Is the CCSD density matrix that of any state? HBPH with B–P at 2 Å, (8e, 8o)

The model geometry is planar Cs, with these bond lengths in Å: B–P 1.70; B–H1 1.19; P–H2 1.58. Angles: P–B–H1 180°, H2–P–B 51°. From there B–P is set to 2 Å, the pieces moving rigidly. H is the Coulomb Hamiltonian of 8 electrons in the 8 natural orbitals of a ¹A′ CASSCF/cc-pVDZ solution, with 7 inner orbitals (6 a′, 1 a″) kept full. This finite model is defined by its integrals in double precision, and its lower bounds say nothing about the continuum.

Orbitals (Cs labels; main atomic weights):
1 (a′): mainly s; P 3s 71%, B 2p 11%
2 (a′): σ(B–P, P–H2); P 3p 41%, H2 1s 22%, B 2p 13%
3 (a′): σ(B–P); P 3p 52%, B 2p 21%
4 (a″): π(B–P); P 3p 68%, B 2p 31%
5 (a″): π*(B–P); B 2p 65%, P 3p 31%
6 (a′): mixed; P 3p 48%, B 2p 25%
7 (a′): σ*(B–P); P 3p 44%, B 2p 23%
8 (a′): σ*(P–H2); B 2p 39%, H2 1s 38%

The determinant Φ with occupations |22220000⟩ lies at −366.4748 hartree. E is H's lowest singlet eigenvalue, in millihartree (mEh) from there, and −E will be called the correlation energy. Which positivity conditions do the CCSD moments break, and does that take the CCSD energy below E?

Energy bounds are rounded outwards (lower ones down, upper ones up), and the Hartree–Fock, MP2, CCSD and CCSD(T) energies towards E. The bounds' gaps, and the percentages that follow, come from the printed numbers.

⟨H⟩ is linear in the one- and two-electron density matrices (the moments), so its minimum under conditions that every state obeys is a lower bound, here certified in interval arithmetic. The minimizing moments are called the optimum. With annihilators a, occupations n = a†a and their total N, ⟨B†B⟩ ≥ 0 for any linear combination B of monomials aa (D), a†a† (Q) or a†a (G). For aaa (T1) or a†aa (T2), the three-electron terms cancel in ⟨B†B + BB†⟩ ≥ 0. The moments are spin-invariant, and obey the sum rules ⟨X(N − 8)⟩ = ⟨XS_z⟩ = 0 for X = 1 or a†a.

Full CI (924 ¹A′ functions) gives a state Ψ with the leading weights |22220000⟩ 0.898, |22202000⟩ 0.023, |22111100⟩ 0.017, |22020200⟩ 0.010, |21211010⟩ 0.0090, |21120110⟩ 0.0059. Ψ proves E ≤ −103.047 and is numerically exact, so a lower bound's gap to that is its own slack. MP2, CCSD (iterated from the CISD amplitudes) and CCSD(T) are floating-point values for the same H, on the restricted Hartree–Fock solution that Φ relaxes to. Its HOMO–LUMO gap is 0.43 hartree. In mEh from Φ, it lies at −1.950, MP2 at −85.902, CCSD at −99.488 and CCSD(T) at −102.054.

The CCSD moments are symmetrized matrix elements between its left (Λ) and right states. They obey the sum rules and give its energy, but since the two states differ, squares need not be positive. Like the optima, they are uncertified. In this selection, n with no arrow counts both spins, and S is an orbital's spin.
rounded mean of | Ψ | CCSD | DQG+T1+T2 | DQG
n₁ | 1.990 | 1.991 | 1.989 | 1.975
n₂ | 1.949 | 1.954 | 1.948 | 1.940
n₃ | 1.934 | 1.940 | 1.931 | 1.923
n₄ | 1.913 | 1.923 | 1.911 | 1.891
n₅ | 0.090 | 0.080 | 0.093 | 0.106
n₆ | 0.064 | 0.058 | 0.066 | 0.077
n₇ | 0.036 | 0.033 | 0.038 | 0.050
n₈ | 0.024 | 0.021 | 0.025 | 0.038
a†₅↑a†₅↓a₄↓a₄↑ | −0.154 | −0.148 | −0.155 | −0.156
a†₆↑a†₆↓a₃↓a₃↑ | −0.104 | −0.102 | −0.106 | −0.111
a†₇↑a†₇↓a₂↓a₂↑ | −0.073 | −0.071 | −0.074 | −0.087
S₄·S₅ | −0.017 | −0.015 | −0.016 | −0.015
S₃·S₆ | −0.014 | −0.012 | −0.013 | −0.014

An eigenvalue is the least value of a condition's mean square over B with coefficients of norm 1. For the CCSD moments:
condition | eigenvalue | its operator B
D | −0.00031 | 0.75 a₅↓a₅↑ − 0.56 a₆↓a₆↑ − 0.24 a₇↓a₇↑ − 0.13 a₈↓a₈↑ + 0.12 a₈↓a₆↑ + …
Q | −0.00037 | 0.92 a†₄↑a†₄↓ − 0.29 a†₃↑a†₃↓ − 0.18 a†₂↑a†₂↓ + 0.13 a†₅↑a†₅↓ + …
G | −0.00030 | 0.52 a†₄↑a₆↑ − 0.52 a†₄↓a₆↓ − 0.42 a†₃↑a₅↑ + 0.42 a†₃↓a₅↓ + 0.17 a†₄↑a₇↑ + …
T1 | above −10⁻⁵ | –
T2 | −0.00033 | 0.49 n₅↑a₄↑ + 0.26 n₅↓a₄↑ − 0.23 a†₆↑a₅↑a₃↑ + 0.23 n₇↑a₄↑ + 0.23 a†₅↓a₅↑a₄↓ + …

CCSD violates D, for example on orbitals 2 [σ(B–P, P–H2)], 4 [π(B–P)], 5 [π*(B–P)] and 7 [σ*(B–P)]. Take B₁ = a₄↑a₂↑ and B₂ = a₇↑a₅↑.
rounded mean of | Ψ | CCSD
B₁†B₁ = n₂↑n₄↑ | 0.93459 | 0.94030
B₂†B₂ = n₅↑n₇↑ | 0.00299 | 0.00161
B₁†B₂ = a†₂↑a†₄↑a₇↑a₅↑ | 0.04204 | 0.04015
In the last column the cross term's size exceeds the Cauchy–Schwarz limit √(0.94030×0.00161) = 0.03891. For B = B₁ − 21B₂, ⟨B†B⟩ = 0.94030 + 441×0.00161 − 42×0.04015 = −0.03599, against 0.48750 in Ψ.

CCSD violates Q, for example on orbitals 1 [mainly s], 4 [π(B–P)] and 5 [π*(B–P)]. Take B₁ = a†₅↑a†₅↓, B₂ = a†₄↑a†₄↓ and B₃ = a†₁↑a†₁↓.
rounded mean of | Ψ | CCSD
B₁†B₁ = (1−n₅↑)(1−n₅↓) = 1 − n₅↑ − n₅↓ + n₅↑n₅↓ | 0.93898 | 0.94529
B₂†B₂ = (1−n₄↑)(1−n₄↓) = 1 − n₄↑ − n₄↓ + n₄↑n₄↓ | 0.02749 | 0.02390
B₃†B₃ = (1−n₁↑)(1−n₁↓) = 1 − n₁↑ − n₁↓ + n₁↑n₁↓ | 0.00226 | 0.00205
B₁†B₂ = a₅↓a₅↑a†₄↑a†₄↓ = a†₄↑a†₄↓a₅↓a₅↑ | −0.15423 | −0.14847
B₁†B₃ = a₅↓a₅↑a†₁↑a†₁↓ = a†₁↑a†₁↓a₅↓a₅↑ | −0.01262 | −0.01193
B₂†B₃ = a₄↓a₄↑a†₁↑a†₁↓ = a†₁↑a†₁↓a₄↓a₄↑ | 0.00337 | 0.00311
For B = B₁ + 7B₂ − 4B₃, the last column gives ⟨B†B⟩ = 0.94529 + 49×0.02390 + 16×0.00205 − 14×0.14847 + 8×0.01193 − 56×0.00311 = −0.00811, against 0.07517 in Ψ.

CCSD violates G, for example on orbitals 3 [σ(B–P)], 4 [π(B–P)], 5 [π*(B–P)] and 6 [mixed]. Take B₁ = a†₅↑a₃↓, B₂ = a†₃↑a₅↓ and B₃ = a†₄↑a₆↓.
rounded mean of | Ψ | CCSD
B₁†B₁ = n₃↓(1−n₅↑) = n₃↓ − n₃↓n₅↑ | 0.93116 | 0.93680
B₂†B₂ = (1−n₃↑)n₅↓ = n₅↓ − n₃↑n₅↓ | 0.00945 | 0.00689
B₃†B₃ = (1−n₄↑)n₆↓ = n₆↓ − n₄↑n₆↓ | 0.00839 | 0.00608
B₁†B₂ = a†₃↓a₅↑a†₃↑a₅↓ = −a†₃↑a†₃↓a₅↓a₅↑ | 0.02426 | 0.02478
B₁†B₃ = a†₃↓a₅↑a†₄↑a₆↓ = a†₃↓a†₄↑a₆↓a₅↑ | −0.07769 | −0.07401
B₂†B₃ = a†₅↓a₃↑a†₄↑a₆↓ = −a†₄↑a†₅↓a₆↓a₃↑ | −0.00316 | −0.00340
For B = B₁ + 3B₂ + 13B₃, the last column gives ⟨B†B⟩ = 0.93680 + 9×0.00689 + 169×0.00608 + 6×0.02478 − 26×0.07401 − 78×0.00340 = −0.01445, against 0.31326 in Ψ.

The lower bounds L are:
conditions | L | gap over −E | seconds
DQ | −798.562 | 675% | 0.2
DQG | −125.257 | 22% | 0.3
DQG+T1 | −111.672 | 8.4% | 0.6
DQG+T1+T2 | −104.105 | 1.0% | 4.3
Each comes with an identity ⟨H⟩ − L = a sum of squares, which holds for any moments that obey the sum rules. Split by condition, the certificates found give, in mEh:
certificate | moments | D | Q | G | T1 | T2 | rounding | ⟨H⟩ − L
DQ | Ψ | 317.062 | 378.452 | – | – | – | 0.001 | 695.515
DQ | CCSD | 318.483 | 380.591 | – | – | – | 0.000 | 699.074
DQG | Ψ | 2.236 | 3.863 | 16.110 | – | – | 0.001 | 22.210
DQG | CCSD | 2.279 | 4.394 | 19.096 | – | – | 0.000 | 25.769
DQG+T1 | Ψ | 0.202 | 0.608 | 3.274 | 4.542 | – | −0.001 | 8.625
DQG+T1 | CCSD | 0.243 | 1.007 | 6.853 | 4.081 | – | 0.000 | 12.184
DQG+T1+T2 | Ψ | 0.008 | 0.023 | 0.277 | 0.000 | 0.750 | 0.000 | 1.058
DQG+T1+T2 | CCSD | 0.011 | 0.113 | 1.146 | 0.000 | 3.346 | 0.001 | 4.617

CCSD is at least 3.559 mEh above E (about 3.5% of −E), although no state has its moments. CCSD(T) is at least 0.993 mEh above E (about 0.96% of −E). MP2 is at least 17.145 mEh above E (about 17% of −E).